Moment hierarchy for the spin-1/2 XY model on the diamond-decorated triangular lattice, J = (1, 1)

Spins 1/2 with Pauli matrices X, Y, Z sit on the infinite triangular lattice with every bond replaced by a bonded pair of sites, each joined to both its ends. Its 2D cell has seven sites (A, B1 to B6), and B1(1,−1) is B1 shifted by (1,−1) cells. Each cell's 15 bonds form two symmetry classes:
class 1, J₁ = 1: A–B1, A–B1(1,−1), A–B2, A–B2(1,−1), A–B3, A–B3(−1,0), A–B4, A–B4(−1,0), A–B5, A–B5(0,1), A–B6, A–B6(0,1) (making a connected net)
class 2, J₂ = 1: B1–B2, B3–B4, B5–B6 (making dimers)
H = Σ J (XᵢXⱼ + YᵢYⱼ) counts each bond once. Bound the ground-state energy per site, e.

Bounds and proved ranges are rounded outwards (lower ends down, upper ends up). Gaps and percentages come from the printed numbers.

Let t₁, t₂ be the means of ⟨XX + YY⟩ over each class. Then e = (12/7)t₁ + (3/7)t₂. Averaged over spin rotations about z, a bond has ⟨XX⟩ = ⟨YY⟩ = t/2. Squares give a first bound. Products are symmetrized, so that anticommuting strings cancel, and a string outside H is bounded by ±1.
Call A site 0 and B1, B2, B3, B4, B5, B6, B3(−1,0), B4(−1,0), B5(0,1), B6(0,1), B1(1,−1), B2(1,−1) sites 1 to 12, with T₁ = X₀X₁+X₀X₂+X₀X₃+X₀X₄+X₀X₅+X₀X₆+X₀X₇+X₀X₈+X₀X₉+X₀X₁₀+X₀X₁₁+X₀X₁₂+Y₀Y₁+Y₀Y₂+Y₀Y₃+Y₀Y₄+Y₀Y₅+Y₀Y₆+Y₀Y₇+Y₀Y₈+Y₀Y₉+Y₀Y₁₀+Y₀Y₁₁+Y₀Y₁₂. For V = 16.8 + T₁,
  0 ≤ V² = 282.24 + 33.6 T₁ + T₁².
On average T₁ = 12t₁ and T₁² ≤ 288 + 12t₂, so 403.2 t₁ + 12t₂ ≥ −570.24.
Call B1 site 0 and A, A(−1,1), B2 sites 1 to 3, with T₁ = X₀X₁+X₀X₂+Y₀Y₁+Y₀Y₂ and T₂ = X₀X₃+Y₀Y₃. For V = 3.1 + T₁ + T₂,
  0 ≤ V² = 9.61 + 6.2 T₁ + 6.2 T₂ + T₁² + 2T₁T₂ + T₂².
On average T₁ = 2t₁, T₂ = t₂, T₁² ≤ 12, T₁T₂ = 2t₁ and T₂² ≤ 4, so 16.4 t₁ + 6.2 t₂ ≥ −25.61.
Multiplying by 0.001563 and 0.0661 and adding gives e ≥ −2.58411 + R, with the remainder R = 0.00005 t₁ − 0.000005 t₂ (rounded away from zero). Since t₁ ≥ −2 and t₂ ≤ 2, R ≥ −0.00011. So e ≥ −2.5843.

Any state bounds e from above. These repeat a unit along the given cell vectors, perhaps with commuting or disjoint gates on top, so that interval arithmetic can evaluate them on the infinite lattice.
optimized unit | repeated by | e ≤
seven unentangled spins | (1,0) (0,1) | −1.2857
seven spins with 15 commuting gates exp(−iθSᶻSᶻ), one a bond, in local axes | (1,0) (0,1) | −1.3963
one 15-site, one 11-site and one 2-site cluster | (2,−2) (1,1) | −1.3748
two 14-site clusters joined by four 4-site gates | (2,−4) (1,0) | −1.3955

The matrix ⟨P†Q⟩ over any list of operators is positive semidefinite in every state. A ground state averaged over symmetries keeps its energy, so entries can be equated under translations and 24 point operations, and many vanish or coincide by spin symmetries and time reversal. Optimizing over the remaining entries, or moments, is a semidefinite program, whose dual certificate is verified in interval arithmetic. Lists are centred on A and B1, with 1 included, and reach is the sum of an operator's sites' distances from the centre, in bonds. For example, with A, B1, B2, B3 as sites 0 to 3, the matrix's real part includes
P \ Q | X₀ | X₁ | X₂ | iZ₀Y₂ | iZ₀Y₃
X₀ | 1 | (1/2)t₁ | (1/2)t₁ | (1/2)t₁ | (1/2)t₁
X₁ | (1/2)t₁ | 1 | (1/2)t₂ | 0 | 0
X₂ | (1/2)t₁ | (1/2)t₂ | 1 | −⟨Z₀Z₂⟩ | 0
iZ₀Y₂ | (1/2)t₁ | 0 | −⟨Z₀Z₂⟩ | 1 | ⟨Y₂Y₃⟩
iZ₀Y₃ | (1/2)t₁ | 0 | 0 | ⟨Y₂Y₃⟩ | 1

rung | operators added (how many at each centre) | moments | e ≥ | relative gap to −1.3963 | uncertified t₁, t₂ | seconds
1 | X, Y, Z to reach 1 (39+12); H's own bond strings to reach 1 (24+6) | 18 | −1.7143 | 23% | −1.00, −0.0004 | <0.1
2 | X, Y, Z to reach 4 (237+276); H's own bond strings to reach 4 (60+70) | 278 | −1.6787 | 20% | −1.18, 0.79 | 0.2
3 | other Pauli strings on bonds to reach 2 (126+35) | 346 | −1.4873 | 6.5% | −1.00, 0.53 | 0.5
4 | products of spins two steps apart to reach 2 (594+189) | 1234 | −1.4342 | 2.7% | −1.00, 0.67 | 4
5 | X, Y, Z to reach 6 (543+606); other Pauli strings on bonds to reach 5 (630+385); products of spins two steps apart to reach 3 (594+369) | 4237 | −1.4322 | 2.6% | −1.00, 0.66 | 36

Starting from rung 4's −1.4342, each group of operators is either dropped or extended by one shell, and the extensions' gains were used to choose rung 5:
operators | e ≥ if dropped | next reach (how many) | moments | e ≥ if extended
X, Y, Z | −1.4493 | 5 (489+318) | 1318 | −1.4335
H's own bond strings | −1.4725 | 5 (180+110) | 1822 | −1.4342
other Pauli strings on bonds | −1.4724 | 3 (210+175) | 2020 | −1.4340
products of spins two steps apart | −1.4873 | 3 (594+369) | 1401 | −1.4339
Dropping products of spins two steps apart costs most, 0.0531 or 140% of that rung's gap. Of the extensions that were run, that of X, Y, Z gains most, 0.0007 or 1.8% of that rung's gap.

Rung 5 raises the −2.5843 worked out above to −1.4322, with a separate certificate that isn't printed. So −1.4322 ≤ e ≤ −1.3963, which is 0.1106 to 0.1465 below the unentangled state's −1.2857. Minimizing and maximizing a mean under rung 4 and e ≤ −1.3963 bounds it too.
symmetry-averaged mean | rung 5, uncertified | best trial state | proved range
t₁ | −1.000 | −1.011 | −1.051 to −0.864
t₂ | 0.657 | 0.786 | 0.199 to 0.943
XX on A–A(1,0) (2 steps) | 0.456 | not run | 0.297 to 0.521
XX on A–B1(1,0) (3 steps) | −0.453 | not run | −0.517 to −0.296
XX on A–B1(−1,0) (3 steps) | −0.450 | not run | −0.510 to −0.279
XX on A–A(1,1) (4 steps) | 0.446 | not run | 0.147 to 0.590
XX on A–A(2,0) (4 steps) | 0.445 | not run | not run

At other values of J₂, rung 4 and a state with commuting gates, its repeating unit and angles chosen afresh for each row, give these bounds, beside the rung's uncertified means:
J₂ | e ≥ | e ≤ | relative gap | t₁ | t₂ | XX on A–A(1,0)
0.25 | −1.6996 | −1.6793 | 1.2% | −1.05 | 0.96 | 0.46
0.5 | −1.6011 | −1.5776 | 1.5% | −1.04 | 0.88 | 0.46
0.75 | −1.5111 | −1.4837 | 1.8% | −1.03 | 0.77 | 0.46
1.25 | −1.3755 | −1.3152 | 4.6% | −0.90 | 0.31 | 0.42
1.5 | −1.4236 | −1.3119 | 8.5% | −0.46 | −0.98 | 0.21
2 | −1.7144 | −1.7142 | 0.012% | −0.22 | −1.57 | 0.06